A two-dimensional donor with Rashba and Dresselhaus couplings, in a Zeeman field

In effective atomic units, H = ½p² + 2.5σ_xp_y − ½σ_yp_x − 0.25σ_z − 1/r, with Pauli matrices σ. The Rashba and Dresselhaus constants are 1.5 and 1, with x along [110]. Enclose E, the lowest level with J_z = L_z + σ_z/2 ≡ 1/2 mod 2, in the 2D continuum.

Bounds, including intermediate ones, are rounded outwards (lower ones down, upper ones up). Gaps and percentages come from the printed numbers.

Without the attraction, H₀ has the lowest band ½p² − √((2.5p_y)² + (½p_x)² + 0.25²). At its minimum the spin makes an angle with the field whose cosine is 0.04, and the energy is E₀ = −2.5²/2 − 0.25²/12.5 = −3.13.

Absorbing the coupling into a matrix gauge field costs at most (0.25 + 6.25)/2, so the diamagnetic inequality gives E ≥ −2 − 3.25 − 0.25 = −5.5. Giving 0.22p² to the attraction puts its lowest level in this sector, n = 1/2, at −2/0.44. Then the band of H₀ − 0.22p² starts at −2.5²/1.12 − 0.56·0.25²/12.5 ≥ −5.584. Together, E ≥ −10.130. From above, the trial function e^(−λr) with n, m, spin = 1/2, 0, ↑ has ⟨H⟩ = 0.5λ² − 2λ − 0.25, and λ = 2 gives E ≤ −2.25.

To prove E ≥ ε, show that H − ε has no negative eigenvalue. For a share t of the kinetic energy, write H − ε = [t(p² + λ²)/2 − 1/r] + W. The bracket is diagonal in the Sturmians, which are Coulomb functions with the common exponent λ and ⟨1/r⟩ = 1. Its entries are tλn − 1, with n = radial nodes + |m| + ½, so only the first few are negative. If W ≥ 0, then W ≥ WP(PWP)⁻¹PW for any projector P (Aronszajn), and with P on a few Sturmians that leaves a finite matrix. For one function φ, with w = ⟨s, Wφ⟩ on each Sturmian s, the determinant changes sign, so that one negative eigenvalue is lifted, if ⟨φ, Wφ⟩ + Σw²/(tλn − 1) < 0. Sturmians left out of a table have w = 0.

Take t = 0.33, λ = 3.5 and ε = −6.7. Then the band of H₀ − 0.165p² starts at −2.5²/1.34 − 0.67·0.25²/12.5 ≥ −4.66753. That is at least ε + tλ²/2 = −4.67875, so W ≥ 0. For the single Sturmian φ with n, m, spin = 1/2, 0, ↑,
  Wφ = [1.1725/r + 0.575 + 2.5σ_xp_y − ½σ_yp_x − 0.25σ_z]φ.
The table has each operator's element between s and φ at λ = 1. By scaling, w is their sum with the weights 0.575/3.5 ≈ 0.16429, 2.5, −0.5 and −0.25/3.5 ≈ −0.071429, plus 1.1725 for s = φ.
s (n, m, spin) | overlap | σ_xp_y | σ_yp_x | σ_z | w | tλn − 1 | w²/(tλn − 1)
1/2, 0, ↑ | 1/2 | 0 | 0 | 1/2 | 1.219 | −0.4225 | −3.517
3/2, 0, ↑ | −1/2 | 0 | 0 | −1/2 | −0.04643 | 0.7325 | 0.0029
3/2, 1, ↓ | 0 | √2/4 | −√2/4 | 0 | 1.061 | 0.7325 | 1.537
3/2, −1, ↓ | 0 | −√2/4 | −√2/4 | 0 | −0.7071 | 0.7325 | 0.6826
The last column and ⟨φ, Wφ⟩ = 1.219 add up to −0.076 < 0. That lifts the bracket's only negative entry, so E ≥ −6.7.

A mixture φ = Σ c·s does better, at t = 0.21, λ = 4 and ε = −5.89. Then the band of H₀ − 0.105p² starts at −2.5²/1.58 − 0.79·0.25²/12.5 ≥ −3.95965. That covers ε + tλ²/2 = −4.21. With ⟨X⟩ for ⟨s, Xφ⟩ at λ = 4,
  w = ⟨s, Wφ⟩ = 3.16·n·c − 2.11⟨1⟩ + 2.5⟨σ_xp_y⟩ − 0.5⟨σ_yp_x⟩ − 0.25⟨σ_z⟩.
s (n, m, spin) | c | ⟨1⟩ | ⟨σ_xp_y⟩ | ⟨σ_yp_x⟩ | ⟨σ_z⟩ | w | tλn − 1 | w²/(tλn − 1)
1/2, 0, ↑ | 15 | 2.0000 | −1.7678 | 0.35355 | 2.0000 | 14.384 | −0.58 | −356.72
3/2, 0, ↑ | −1 | −2.2500 | 0 | 0 | −2.2500 | 0.57000 | 0.26 | 1.25
3/2, 1, ↓ | −3 | −1.1250 | 5.3033 | −5.3033 | 1.1250 | 3.7824 | 0.26 | 55.025
3/2, −1, ↓ | 2 | 0.75000 | −5.3033 | −5.3033 | −0.75000 | −2.5216 | 0.26 | 24.456
5/2, 0, ↑ | 0 | 0.250000 | 1.76777 | −0.353553 | 0.250000 | 4.0062 | 1.1 | 14.591
5/2, 1, ↓ | 0 | 0.64952 | −0.61237 | 0.61237 | −0.64952 | −3.0452 | 1.1 | 8.4302
5/2, −1, ↓ | 0 | −0.43301 | 0.61237 | 0.61237 | 0.43301 | 2.0301 | 1.1 | 3.7466
5/2, 2, ↑ | 0 | 0 | −2.5981 | −2.5981 | 0 | −5.1962 | 1.1 | 24.546
5/2, −2, ↑ | 0 | 0 | −1.73205 | 1.73205 | 0 | −5.1962 | 1.1 | 24.546
Here Σ cw = 198.8 and the last column sums to −200.1. Their total is negative, so E ≥ −5.89.

Now P takes all Sturmians with n ≤ N. The upper bound is Rayleigh–Ritz's in the same shells, with its own λ, and both are checked in interval arithmetic.
N | functions | λ | t | lower | upper | gap/binding | seconds, given λ
1/2 | 1 | 3.5 | 0.33 | −6.7 | −2.2 | 2.1 | 0.009
3/2 | 4 | 3.5 | 0.25 | −5.71 | −4.45 | 0.60 | 0.009
5/2 | 9 | 3.5 | 0.22 | −5.39 | −5.01 | 0.18 | 0.009
9/2 | 25 | 3 | 0.24 | −5.240 | −5.211 | 0.014 | 0.01
13/2 | 49 | 3 | 0.24 | −5.22775 | −5.2258 | 9.3e-4 | 0.01
19/2 | 100 | 3 | 0.24 | −5.226989 | −5.226958 | 1.5e-5 | 0.02
27/2 | 196 | 3 | 0.24 | −5.22697686 | −5.22697675 | 5.2e-8 | 0.04
The binding energy obeys 2.09697675 ≤ E₀ − E ≤ 2.09697686, and relative gaps use its lower end. The earlier lower bounds fall short of the best upper one by 13% (diamagnetic inequality), 234% (shared kinetic energy), 70% (one-function projection) and 32% (mixture).

Perturbation theory from −2 adds −0.25 at first order, and −3.25 (|m| = 1) at second order. Its total, −5.500, is below the best lower bound by 13% of the binding energy.

Keeping only the lowest angular momenta, at N = 19/2 and the same λ, with t searched afresh:
max abs(m) | its weight in ψ at N = 27/2 (uncertified) | lower | upper
0 | 0.5478 | −6.8 | −2.2
1 | 0.3299 | −5.67 | −4.63
2 | 0.0924 | −5.36 | −5.08
3 | 0.0225 | −5.257 | −5.194
4 | 0.0057 | −5.2346 | −5.2190

The best Ritz function's moments (uncertified), with the first trial's in brackets, are ⟨1/r⟩ ≈ 4.16 (4.00), ⟨r⟩ ≈ 0.479 (0.500), ⟨σ_xp_y⟩ ≈ −2.43 (0), ⟨σ_yp_x⟩ ≈ 0.144 (0) and ⟨σ_z⟩ ≈ 0.292 (1.00).

Varying a factor on the coupling:
factor | E₀ | binding at least | at most
0.3 | −97/288 | 2.1643 | 2.1644
0.7 | −2417/1568 | 2.1326 | 2.1327
1 | −3.13 | 2.0969 | 2.0970
1.4 | −1201/196 | 2.0702 | 2.0703

The sector's lowest level of H + gσ_z is concave in g, and its slope is the mean ⟨σ_z⟩. So the chords between lower bounds at ±g and E ≤ −5.22697675 enclose that mean.
g | lower at g | lower at −g | mean ≥ | ≤
0.07 | −5.20694951 | −5.24788546 | 0.286 | 0.299
0.007 | −5.22493436 | −5.22902817 | 0.2917 | 0.2931
0.0008 | −5.22674298 | −5.22721085 | 0.29221 | 0.29263